The order of the levels of a Coulomb centre inside an attractive shell

In the continuum in three dimensions, H = −½∇² + V(r) in atomic units, with V(r) = −1/r − 0.3e^(−(r − 6)²). A level's label starts with its number of radial nodes plus ℓ + 1. In what order do the lowest levels come, and how short a proof does each step have?

Bounds are rounded outwards (lower ones down, upper ones up), and each staircase's heights away from the curve that it bounds, sometimes with an extra margin. Gaps between levels come from the printed numbers.

At a fixed energy ε, w = √r times the radial function obeys w″ = Qw in the variable ln r, with Q = (ℓ + ½)² + 2r²(V − ε). By Sturm's theorem its zeros count the sector's levels below ε, and raising Q can only remove zeros. So a staircase above Q can prove that one level is below ε, and a staircase below Q that the next is above. The table lists consecutive levels from a validated integration, with the running number of states, not counting spin. It then gives the gap to the next level, between the middles of their intervals and relative to the lower one's binding energy, a separating ε, and the fewest steps found for the two staircases, with at most 60 each and round radii.

level | E between | states | gap | ε | steps
1s | −0.5014 and −0.5013 | 1 | 52% | −0.32 | 7 + 8
2s | −0.2412 and −0.2411 | 2 | 6.7% | – | none found
2p | −0.2250 and −0.2249 | 5 | 32% | −0.19 | 12 + 8
3d | −0.1528 and −0.1527 | 10 | 53% | −0.11 | 11 + 7
4f | −0.07150 and −0.07149 | 17 | 16% | – | none found
3s | −0.06012 and −0.06011 | 18 | 2.2% | – | none found
3p | −0.05878 and −0.05877 | 21 | 32% | −0.046 | 10 + 8
4d | −0.03992 and −0.03991 | 26 | 15% | −0.038 | 27 + 45
4p | −0.03384 and −0.03383 | 29 | – | – | –

Three of these pairs of staircases are written out below. On a step of height ±k², let a be k times its length in ln r. Then y = w′/w becomes k(y + k tanh a)/(k + y tanh a) for +k², and k(y − k tan a)/(k + y tan a) for −k². A finite first step starts w at y = k, and the last step adds a zero if it's entered with y < −k. A wall is an infinitely high step, which starts w at zero or ends the count. Each row gives the radius where a step ends, its height (proved in interval arithmetic), a, the new y and the zeros so far. The proof itself uses unrounded a and y.

For 2p < −0.19, Q = 2.25 − 2r + 0.38r² − 0.6r²e^(−(r − 6)²), and a staircase above Q must give at least one zero:
r | height | a | y | zeros
1.4 | 2.3 | – | 1.517 | 0
4.9 | 0.2 | 0.5603 | 0.6403 | 0
5.2 | −2.7 | 0.09764 | 0.4618 | 0
5.5 | −6.4 | 0.1419 | 0.09781 | 0
5.8 | −11.3 | 0.1785 | −0.5061 | 0
6.4 | −15.9 | 0.3925 | −2.277 | 0
6.7 | −10.5 | 0.1484 | −3.085 | 0
7 | −3.9 | 0.08650 | −3.767 | 0
7.5 | 5.1 | 0.1558 | −4.605 | 0
9 | 15.1 | 0.7085 | −8.060 | 0
13.5 | 44.6 | 2.708 | 7.343 | 1
∞ | wall | – | – | 1

For 3d > −0.19, Q = 6.25 − 2r + 0.38r² − 0.6r²e^(−(r − 6)²), and a staircase below Q must give no zeros:
r | height | a | y | zeros
4.5 | 3.6 | – | 1.897 | 0
5 | 0.2 | 0.04712 | 1.599 | 0
5.3 | −4.1 | 0.1180 | 1.243 | 0
5.6 | −9.1 | 0.1661 | 0.6894 | 0
6.7 | −14 | 0.6710 | −1.990 | 0
7.2 | −6.6 | 0.1849 | −2.889 | 0
7.9 | 4.1 | 0.1879 | −3.419 | 0
∞ | 13.1 | – | k ≈ 3.619 | 0

For 3d < −0.11, Q = 6.25 − 2r + 0.22r² − 0.6r²e^(−(r − 6)²), and a staircase above Q must give at least one zero:
r | height | a | y | zeros
2.8 | 6.3 | – | 2.510 | 0
4.8 | 2.4 | 0.8350 | 1.694 | 0
5.2 | −1.5 | 0.09803 | 1.385 | 0
5.5 | −6.7 | 0.1452 | 0.9334 | 0
5.8 | −12.2 | 0.1855 | 0.2647 | 0
6.5 | −17.1 | 0.4712 | −1.784 | 0
6.9 | −9.7 | 0.1860 | −2.656 | 0
7.4 | −1.1 | 0.07337 | −3.359 | 0
9.4 | 6.9 | 0.6284 | −6.584 | 0
15 | 25.8 | 2.374 | 5.811 | 1
∞ | wall | – | – | 1

For 4f > −0.11, Q = 12.25 − 2r + 0.22r² − 0.6r²e^(−(r − 6)²), and a staircase below Q must give no zeros:
r | height | a | y | zeros
4.6 | 5.9 | – | 2.429 | 0
5.1 | 0.8 | 0.09229 | 2.009 | 0
5.5 | −6.3 | 0.1895 | 1.324 | 0
6.8 | −14 | 0.7939 | −1.825 | 0
7.2 | −5.9 | 0.1388 | −2.418 | 0
7.8 | 1.8 | 0.1074 | −2.817 | 0
∞ | 8.6 | – | k ≈ 2.933 | 0

For 3p < −0.046, Q = 2.25 − 2r + 0.092r² − 0.6r²e^(−(r − 6)²), and a staircase above Q must give at least two zeros:
r | height | a | y | zeros
1.15 | 2.3 | – | 1.517 | 0
1.9 | 0.1 | 0.1588 | 0.8925 | 0
2.65 | −1.2 | 0.3645 | 0.3620 | 0
3.5 | −2.4 | 0.4310 | −0.3163 | 0
4.8 | −3.6 | 0.5993 | −1.820 | 0
13 | −8.1 | 2.836 | −0.7659 | 1
16.5 | −5.7 | 0.5692 | −2.886 | 1
20.5 | 0.1 | 0.06864 | −7.647 | 1
31 | 28.7 | 2.216 | 6.134 | 2
∞ | wall | – | – | 2

For 4d > −0.046, Q = 6.25 − 2r + 0.092r² − 0.6r²e^(−(r − 6)²), and a staircase below Q must give at most one zero:
r | height | a | y | zeros
3.4 | 0.5 | – | 0.7071 | 0
4.6 | −2.8 | 0.5058 | −0.1780 | 0
5.2 | −10.3 | 0.3935 | −1.546 | 0
7.9 | −24.8 | 2.083 | 4.714 | 1
15.5 | −4.9 | 1.492 | −0.8336 | 1
19.5 | −2.7 | 0.3772 | −1.858 | 1
25.5 | 2.2 | 0.3979 | −2.465 | 1
∞ | 15 | – | k ≈ 3.873 | 1